Weighted cluster bounds for the t–J model on the diamond chain at n = 1/2

Spin-½ electrons move on an infinite one-dimensional lattice with sites A, B and C in each cell, and the operators c are projected so that no site is doubly occupied. Each cell's bonds, with the far end's cell offset in brackets, are A–B, A–C, B–A(1), C–A(1). Coordination numbers are 4 for A, and 2 for B and C.

  H = Σ_bonds [−t T_ij + J(S_i·S_j − (1/4) n_i n_j)],

with T_ij = Σ_σ (c†_iσ c_jσ + h.c.), n_i = n_i↑ + n_i↓ and S_i the spin at i. Here t = 1 and J = 1. There are n = 1/2 electrons per site, or 3/2 per cell, and e is the ground-state energy per site. How well do clusters of 2 to 10 sites bound e from below?

Bounds are rounded outwards (lower ones down, upper ones up). Unless stated otherwise, gaps and percentages come from the printed numbers.

Single bonds. First write H as a sum of two-site operators h.
  4 per cell (1 = A, 2 = B): h = −T_12 + S_1·S_2 − 0.25 n_1 n_2. With N = 0 to 2 electrons the lowest levels are 0, −1 and −1.
The minima add, so e ≥ 4 × (−1)/3 ≥ −1.3334.

Upper bounds come from trial states. Uncorrelated sites, filled at random, have energy −1/12. A Fermi sea with one fixed spin direction on each site in a quadrupled cell (a net spin of 0.08 per site, densities that differ by up to 0.79 on equivalent sites) gives e ≤ −0.6124. Matrix-product states of bond dimension 16, 40 and 100 give e ≤ −0.8856, −0.8902 and −0.8910. A gap is the distance from a lower bound to −0.8910, relative to the energy −1/12 + 0.8910 ≈ 0.8077 gained over the uncorrelated sites.

Anderson's clusters. Averaging a ground state over the lattice's symmetries keeps its energy and gives equivalent terms equal means. The equivalent sites are B ~ C. So if a cluster operator h has the same total coefficient, for each type of term, as one cell of H − μ Σ n_i, then 3e − 1.5μ = ⟨h⟩, which is at least the lowest level λ of h over all sectors of particle number and Sᶻ. Each bound has its own best μ, and a cluster's means refer to a mixture of the lowest states of h with the right density. The table gives the lower bound on e when each total is shared equally, and when the shares are optimized. Sites are named by position, so B1 is site B of cell 1.
row | sites | shape | bonds | largest sector | equal weights | optimized | gap | seconds
(a) | A0 B0 C0 | path | 2 | 6 | −1.1381 | −1.1381 | 31% | <0.1
(b) | A0 B0 A1 | path | 2 | 6 | −1.1486 | −1.1486 | 32% | <0.1
(c) | A0 B0 C0 A1 | 4-ring | 4 | 12 | −1.1241 | −1.1241 | 29% | <0.1
(d) | A0 B0 C0 A1 B1 | 4-ring, one dangling site | 5 | 30 | −1.0166 | −1.0041 | 14% | 0.1
(e) | A0 B0 C0 A1 B1 C1 | 4-ring, two dangling sites | 6 | 90 | −0.9712 | −0.9476 | 7.0% | 0.2
(f) | A0 B0 C0 A1 B1 C1 A2 | two 4-rings | 8 | 210 | −0.9805 | −0.9371 | 5.7% | 0.3
(g) | A0 B0 C0 A1 B1 C1 A2 B2 | two 4-rings, one dangling site | 9 | 560 | −0.9850 | −0.9370 | 5.7% | 1
(h) | A0 B0 C0 A1 B1 C1 A2 B2 C2 | two 4-rings, two dangling sites | 10 | 1680 | −0.9484 | −0.9213 | 3.8% | 2
(i) | A0 B0 C0 A1 B1 C1 A2 B2 C2 A3 | three 4-rings | 12 | 4200 | −0.9492 | −0.9136 | 2.8% | 4
With equal weights (f), (g) and (i) each lose to some smaller cluster. Optimized, (e) with 6 sites beats every equal-weight row.

Number the sites as listed, from 1. Row (d) has bonds 12 13 24 34 45. Its optimized weights, at μ = −0.36, round to
  h = −1.07(T_12 + T_13)/2 − 2.01(T_24 + T_34)/2 − 0.92 T_45 + 1.31(S_1·S_2 + S_1·S_3)/2 + 1.38(S_2·S_4 + S_3·S_4)/2 + 1.31 S_4·S_5 − 0.49(n_1 n_2 + n_1 n_3)/2 − 0.6(n_2 n_4 + n_3 n_4)/2 + 0.09 n_4 n_5 + 0.14 n_1 + 0.22 n_4 + 0.53(n_2 + n_3)/2 + 0.19 n_5.
With 0, 1, 2, … electrons the lowest levels are about 0.00, −1.59, −2.473, −2.471, −2.441, −1.74. The proved minimum gives e ≥ [−2.4733 − 0.36 × 1.5]/3 ≥ −1.0045. A separate certificate, not shown, has less rounded coefficients, and its own minimum over all particle numbers gives −1.0041.

Row (e) has bonds 12 13 24 34 45 46. Its optimized weights, at μ = −0.37, round to
  h = −0.77(T_12 + T_13)/2 − 1.97(T_24 + T_34)/2 − 1.26(T_45 + T_46)/2 + 1.21(S_1·S_2 + S_1·S_3)/2 + 1.46(S_2·S_4 + S_3·S_4)/2 + 1.33(S_4·S_5 + S_4·S_6)/2 − 0.91(n_1 n_2 + n_1 n_3)/2 − 0.63(n_2 n_4 + n_3 n_4)/2 + 0.54(n_4 n_5 + n_4 n_6)/2 + 0.53 n_1 − 0.16 n_4 + 1.06(n_2 + n_3)/2 − 0.32(n_5 + n_6)/2.
The levels are about 0.00, −1.65, −2.285, −2.288, −2.292, −2.14, −1.49. The proved minimum gives e ≥ [−2.2924 − 0.37 × 1.5]/3 ≥ −0.9492. A separate certificate with less rounded coefficients gives −0.9476.

Row (h) has bonds 12 13 24 34 45 46 57 67 78 79. In its certificate, at μ = −0.29, h is the sum over rows of the coefficient times the average of the operators.
operators | equal share | mean at equal shares (uncertified) | optimized coefficient, rounded
T_ij, total −4:
  T_12, T_13 | 1/5 | 0.67 | −0.28
  T_24, T_34 | 1/5 | 0.54 | −1.03
  T_45, T_46 | 1/5 | 0.50 | −1.22
  T_57, T_67 | 1/5 | 0.53 | −0.85
  T_78, T_79 | 1/5 | 0.57 | −0.62
S_i·S_j, total 4:
  S_1·S_2, S_1·S_3 | 1/5 | −0.13 | 0.44
  S_2·S_4, S_3·S_4 | 1/5 | −0.08 | 1
  S_4·S_5, S_4·S_6 | 1/5 | −0.07 | 1.3
  S_5·S_7, S_6·S_7 | 1/5 | −0.10 | 0.96
  S_7·S_8, S_7·S_9 | 1/5 | −0.10 | 0.3
n_i n_j, total −1:
  n_1 n_2, n_1 n_3 | 1/5 | 0.19 | −0.18
  n_2 n_4, n_3 n_4 | 1/5 | 0.24 | −0.17
  n_4 n_5, n_4 n_6 | 1/5 | 0.22 | −0.32
  n_5 n_7, n_6 n_7 | 1/5 | 0.23 | −0.09
  n_7 n_8, n_7 n_9 | 1/5 | 0.19 | −0.24
n_i on A, total 0.29:
  n_1 | 1/3 | 0.55 | 0.06
  n_4 | 1/3 | 0.56 | 0.17
  n_7 | 1/3 | 0.60 | 0.06
n_i on B and C, total 0.58:
  n_2, n_3 | 1/3 | 0.52 | 0.23
  n_5, n_6 | 1/3 | 0.47 | 0.3
  n_8, n_9 | 1/3 | 0.41 | 0.05
The levels are about 0.00, −1.11, −1.89, −2.15, −2.329, −2.329, −2.306, −2.23, −1.98, −1.68. The proved minimum gives e ≥ [−2.3291 − 0.29 × 1.5]/3 ≥ −0.9214. A separate certificate with less rounded coefficients gives −0.9213. Equal weights let ⟨T_12⟩ exceed ⟨T_45⟩ by 0.17, and the optimum brings both to about 0.54.

Reweighting (h) gains 0.0271, or 47% of its gap at equal weights. By the unrounded bounds of separate runs, reweighting only T_ij gives 56% of that gain, only S_i·S_j gives 17%, only n_i gives 12% and only n_i n_j gives 11%. Reweighting all but T_ij gives 84%, all but S_i·S_j gives 88%, all but n_i gives over 99% and all but n_i n_j gives over 99%.

The gap 0.0303 of (h) splits among the terms of H by the difference of their uncertified means:
term | coefficient per site | mean in the bound | in the best trial state | part of the gap
T_ij | −4/3 | 0.54461 | 0.52846 | 0.022
S_i·S_j | 4/3 | −0.09311 | −0.08610 | 0.009
n_i n_j | −1/3 | 0.21286 | 0.21505 | −0.001

Result: −0.9136 ≤ e ≤ −0.8910, a gap of 2.8%. The lower bound comes from row (i), by a separate certificate that is not shown. The best mean-field energy found, −0.6124, is too high by 0.2786 to 0.3012.